Building the Kantorovich potential of five electrons on 11 sites of a triangular lattice

A finite lattice model has five electrons, at most one per site. Along two unit vectors at 60°, the sites are A (2,0), B (2,1), C (4,1), D (1,2), E (2,2), F (3,2), G (4,2), H (0,3), J (2,3), K (3,3), L (4,3):

   A
    B   C
   D E F G
  H   J K L

The Coulomb pair energy 60/r is rounded to w = 60, 35, 30, 23, 20, 17, 17, 15, 14 at squared distances r² = 1, 3, 4, 7, 9, 12, 13, 16, 19. The mean occupations are ρ = A 0.1, B 0.4, C 0.2, D 0.4, E 0.9, F 0.5, G 0.5, H 0.2, J 0.4, K 0.5, L 0.9. A plan is a mixture of configurations (lists of occupied sites) with these means, and V is the least mean repulsion of any plan. No quantum state with these occupations has less.

The pair energies are
   B  C  D  E  F  G  H  J  K  L
A 60 23 35 30 23 17 23 20 17 14
B    30 60 60 35 23 30 30 23 17
C       23 35 60 60 17 30 35 30
D          60 30 20 60 35 23 17
E             60 30 35 60 35 23
F                60 23 60 60 35
G                   17 35 60 60
H                      30 20 15
J                         60 30
K                            60

Given any potential u on the sites, call a configuration's repulsion minus its sum of u its net energy. If c is the lowest of the 462 net energies, averaging gives V ≥ c + Σ u_i ρ_i. Start from the Hartree potential Σ_{j≠i} w_ij ρ_j, rounded: u = A 123, B 164, C 175, D 164, E 172, F 214, G 189, H 129, J 199, K 201, L 134. The lowest is BCHJK, with c = 305 − 164 − 175 − 129 − 199 − 201 = −563, so V ≥ −563 + 861.3 = 298.3.

If every lowest configuration has at most k electrons in a set S, but ρ(S) > k, raising u on S by δ gains δ(ρ(S) − k), until a fuller configuration ties. Each step scans many sets for an S with a large gain. It lists the configurations that are lowest, then one that ties with them soonest and its present net energy.
1. S = EL has ρ = 1.8 but gets none from BCHJK. BCHJL has 1 there, at 259 − 164 − 175 − 129 − 199 − 134 = −542, so δ = 21. Now u = (123, 164, 175, 164, 193, 214, 189, 129, 199, 201, 155), c = −563, V ≥ 336.1.
2. S = EFGKL has ρ = 3.3 but gets 1 from BCHJK, BCHJL. AEGHK has 3 there, at 284 − 123 − 193 − 189 − 129 − 201 = −551, so δ = 12/2 = 6. Now u = (123, 164, 175, 164, 199, 220, 195, 129, 199, 207, 161), c = −569, V ≥ 349.9.
3. S = EFGL has ρ = 2.8 but gets at most 2 from AEGHK, BCHJK, BCHJL, CDFJL. AEGJL has 3 there, at 319 − 123 − 199 − 195 − 199 − 161 = −558, so δ = 11. Now u = (123, 164, 175, 164, 210, 231, 206, 129, 199, 207, 172), c = −591, V ≥ 358.7.
4. S = BE has ρ = 1.3 but gets at most 1 from AEGHK, AEGJL, CDFJL. BEGHK has 2 there, at 333 − 164 − 210 − 206 − 129 − 207 = −583, so δ = 8. Now u = (123, 172, 175, 164, 218, 231, 206, 129, 199, 207, 172), c = −599, V ≥ 361.1.
5. S = DEFJK has ρ = 2.7 but gets 2 from AEGHK, AEGJL, BEGHK, BEGJL. DEFGL has 3 there, at 395 − 164 − 218 − 231 − 206 − 172 = −596, so δ = 3. Now u = (123, 172, 175, 167, 221, 234, 206, 129, 202, 210, 172), c = −605, V ≥ 363.2.
6. S = CFJK has ρ = 1.6 but gets 1 from AEGHK, AEGJL, BEGHK, BEGJL, DEFGL. BFHJL has 2 there, at 305 − 172 − 234 − 129 − 202 − 172 = −604, so δ = 1. Now u = (123, 172, 176, 167, 221, 235, 206, 129, 203, 211, 172), c = −606, V ≥ 363.8.
7. S = EFJK has ρ = 2.3 but gets 2 from AEGHK, AEGJL, BEGHK, BEGJL, BFHJL, CDEKL, DEFGL. AEFKL has 3 there, at 357 − 123 − 221 − 235 − 211 − 172 = −605, so δ = 1. Now u = (123, 172, 176, 167, 222, 236, 206, 129, 204, 212, 172), c = −608, V ≥ 364.1.
8. S = BDEFJK has ρ = 3.1 but gets at most 3 from AEFKL, AEGHK, AEGJL, BEGHK, BEGJL, BFHJL, CDEKL, DEFGL. BEFKL has 4 there, at 408 − 172 − 222 − 236 − 212 − 172 = −606, so δ = 2. Now u = (123, 174, 176, 169, 224, 238, 206, 129, 206, 214, 172), c = −614, V ≥ 364.3.
9. S = CEFGHJKL has ρ = 4.1 but gets 4 from AEFKL, BEFKL, BEGHK, BEGJL, BFHJL, CDEKL, DEFGL, DEFKL. EFGHK has 5 there, at 400 − 224 − 238 − 206 − 129 − 214 = −611, so δ = 3. Now u = (123, 174, 179, 169, 227, 241, 209, 132, 209, 217, 175), c = −626, V ≥ 364.6.

The lowest configurations can now be mixed into ρ, and such a plan attains the bound:
probability | configuration | repulsion | sum of u
0.3 | BEGJL | 60 + 23 + 30 + 17 + 30 + 60 + 23 + 35 + 60 + 30 = 368 | 994
0.2 | CDEKL | 23 + 35 + 35 + 30 + 60 + 23 + 17 + 35 + 23 + 60 = 341 | 967
0.1 | AEFKL | 30 + 23 + 17 + 14 + 60 + 35 + 23 + 60 + 35 + 60 = 357 | 983
0.1 | BFHJL | 35 + 30 + 30 + 17 + 23 + 60 + 35 + 30 + 15 + 30 = 305 | 931
0.1 | DEFGL | 60 + 30 + 20 + 17 + 60 + 30 + 23 + 60 + 35 + 60 = 395 | 1021
0.1 | DEFKL | 60 + 30 + 23 + 17 + 60 + 35 + 23 + 60 + 35 + 60 = 403 | 1029
0.1 | EFGHK | 60 + 30 + 35 + 35 + 60 + 23 + 60 + 17 + 60 + 20 = 400 | 1026
Hence V = 0.3·368 + 0.2·341 + 0.1·357 + 0.1·305 + 0.1·395 + 0.1·403 + 0.1·400 = 364.6, which is 66.12 below the mean field, Σ_{i<j} w_ij ρ_i ρ_j = 430.72. Relative to that 66.12, the gap was 100% initially, 22% after step 2, 2.1% after step 5, 0.76% after step 7 and 0.45% after step 8.

Since c doesn't depend on ρ, the same u is a tangent bound for every other density:
charge moved | tangent bound | exact | an optimal plan
0.2 from F to D | 364.6 − 0.2·72 = 350.2 | 353.5 | 0.2 BEGJL + 0.2 CDEKL + 0.2 DEFKL + 0.1 AEFHL + 0.1 BDGJL + 0.1 BEGHK + 0.1 DEGJL
0.2 from L to A | 364.6 − 0.2·52 = 354.2 | 356.2 | 0.2 AEFJL + 0.2 BEGHK + 0.2 CDEKL + 0.1 AEFGK + 0.1 BDFJL + 0.1 BEGJL + 0.1 DEFGL
0.4 from L to D | 364.6 − 0.4·6 = 362.2 | 370.8 | 0.2 BEGHK + 0.2 CDEJL + 0.2 DEFGK + 0.1 ADEFL + 0.1 BDEGK + 0.1 BDFJL + 0.1 DEFJL
0.5 from F to C | 364.6 − 0.5·62 = 333.6 | 338.7 | 0.3 CDEKL + 0.2 BEGJL + 0.1 AEGJL + 0.1 BCEKL + 0.1 BCHJL + 0.1 CDEGL + 0.1 CEGHK